14 repelling beads joined by 17 springs into two beads bridged by strands of 2, 2, 3, 5 and 5 springs

Classical beads a to n move in three dimensions. Each of the springs ab, aj, bc, cd, cf, ch, cn, de, ef, eg, ei, ek, gh, ij, kl, lm, mn has the energy r²/2, and each of the 91 pairs of beads adds 1/r², r being their distance. Springs can cross. Enclose the lowest energy E₀.

Bounds are rounded outwards (lower ones down, upper ones up), the best c down, and energies in other dimensions up. Unless stated otherwise, gaps come from the printed bounds, and shares of the gap are rounded so that they add up.

For any w > 0, 1/r² ≥ m(w) − wr²/2 with m = √(2w), and equality at w = 2/r⁴. Giving each pair a weight w leaves Σ m(w) plus a quadratic form in the positions, with the matrix Ω = L − L(w), where L is the springs' graph Laplacian and L(w) that of the weights. So Ω ⪰ 0 proves E₀ ≥ Σ m(w).

Equal weights. The degrees are 2, 2, 5, 2, 5, 2, 2, 2, 2, 2, 2, 2, 2, 2, and det(λ − L) = λ(λ − 2)(λ² − 3λ + 1)(λ² − 5λ + 5)(λ⁴ − 11λ³ + 35λ² − 40λ + 14)(λ⁴ − 13λ³ + 57λ² − 98λ + 52). Its lowest nonzero root, 0.382, must cover the eigenvalue 14w of L(w), so w = 0.02728 (rounded down) and E₀ ≥ 21.25.

Paths. There are 17, 30, 30, 12, 2 pairs at graph distances D = 1, 2, 3, 4, 5. Try w = c/D⁴. By Cauchy–Schwarz a pair's r² is at most D times the sum of r² along a shortest path, so it loads each spring there by c/D³, shared equally among such paths. The loads, divided by c, are
bc cn ei ek: 1 + 5/8 + 8/27 + 5/64 + 1/125 = 2.0074
ch eg: 1 + 5/8 + 4/27 + 2/64 = 1.8044
cd cf de ef: 1 + 4/8 + 4/27 + 1/64 = 1.6638
ab ij kl mn: 1 + 2/8 + 6/27 + 3/64 + 1/125 = 1.5271
gh: 1 + 2/8 + 4/27 + 2/64 = 1.4294
aj lm: 1 + 2/8 + 3/27 + 3/64 + 1/125 = 1.416
Loads up to 1 keep Ω ⪰ 0, so c ≈ 0.4982. The unrounded c gives m ≈ 0.99815, 0.24954, 0.11091, 0.06238, 0.03993 and E₀ ≥ 28.61. Testing Ω directly allows c = 0.6246, for 32.03.

Free weights. E is convex in the Gram matrix of the beads, so its minimum in 13 dimensions is easy to find, and its unrounded distances give the best w, here rounded down.
pairs | D | r | w | m | r in 3D
ab ij kl mn | 1 | 1.380 | 0.552 | 1.0507 | 1.40
aj lm | 1 | 1.349 | 0.604 | 1.0991 | 1.37
bc cn ei ek | 1 | 1.564 | 0.334 | 0.8173 | 1.58–1.59
cd cf de ef | 1 | 1.418 | 0.495 | 0.9950 | 1.37–1.40
ch eg | 1 | 1.494 | 0.401 | 0.8955 | 1.52
gh | 1 | 1.341 | 0.618 | 1.1118 | 1.37
ac cm ej el | 2 | 2.698 | 0.0377 | 0.2746 | 2.71–2.72
ai bj km ln | 2 | 2.385 | 0.0617 | 0.3513 | 2.43–2.46
bd bf di dk dn fi fk fn | 2 | 2.333 | 0.0674 | 0.3672 | 1.99–2.84
bh gi gk hn | 2 | 2.520 | 0.0495 | 0.3146 | 2.23–2.90
bn ik | 2 | 2.723 | 0.0363 | 0.2694 | 2.84
ce | 2 | 1.978 | 0.13 | 0.5099 | 2.08
cg eh | 2 | 2.210 | 0.0838 | 0.4094 | 2.27
df | 2 | 1.752 | 0.212 | 0.6512 | 1.68
dg dh fg fh | 2 | 2.074 | 0.108 | 0.4648 | 1.69–2.40
ad af dj dl dm fj fl fm | 3 | 2.994 | 0.0248 | 0.2227 | 2.47–3.67
ae cj cl em | 3 | 3.154 | 0.0202 | 0.2010 | 3.20
ah gj gl hm | 3 | 3.436 | 0.0143 | 0.1691 | 3.02–3.89
an bm il jk | 3 | 3.883 | 0.00879 | 0.1326 | 4.01–4.02
be ci ck en | 3 | 2.828 | 0.0312 | 0.2498 | 2.92–2.94
bg gn hi hk | 3 | 3.180 | 0.0195 | 0.1975 | 2.99–3.53
bi kn | 3 | 2.806 | 0.0322 | 0.2538 | 2.91–2.95
ag gm hj hl | 4 | 3.690 | 0.0107 | 0.1463 | 3.32–4.13
ak bl im jn | 4 | 4.343 | 0.00561 | 0.1059 | 4.48–4.49
am jl | 4 | 4.840 | 0.00364 | 0.0853 | 4.99
bk in | 4 | 3.910 | 0.00855 | 0.1308 | 4.08
al jm | 5 | 5.024 | 0.00313 | 0.0791 | 5.18
Ω has the diagonal 0.629, 0.726, 2.549, 0.213, 2.549, 0.213, 0.493, 0.493, 0.726, 0.629, 0.726, 0.629, 0.629, 0.726, and exact elimination finds only the positive pivots 0.629, 0.407, 1.54, 0.104, 0.428, 0.002, 0.311, 0.003, 0.355, 0.002, 0.122, 0.009, 0.006. So E₀ ≥ 35.31. Weights of 14 digits (0.02 s) give 35.33, and with the best of 150 descents in 3D,
35.33 ≤ E₀ ≤ 35.84.

Relative to the upper bound, the gap is 41% with equal weights, 20% with paths, 11% with the best c and 1.4% with free weights. The relaxed optimum spans 5 dimensions (numerically), with Σx² = 30.8, 12.6, 8.60, 1.54, 1.48 along its principal axes. The trial has Σx² = 34.3, 13.6, 8.98. Of the gap, from unrounded values, 0.7% is the quadratic form Ω, and the tangents lose 99.3%, led by the rows of bd (28.6%), dg (24.0%) and ad (22.1%). The best energies found in 1D (65.12) and in 2D (38.91) obey the same bound.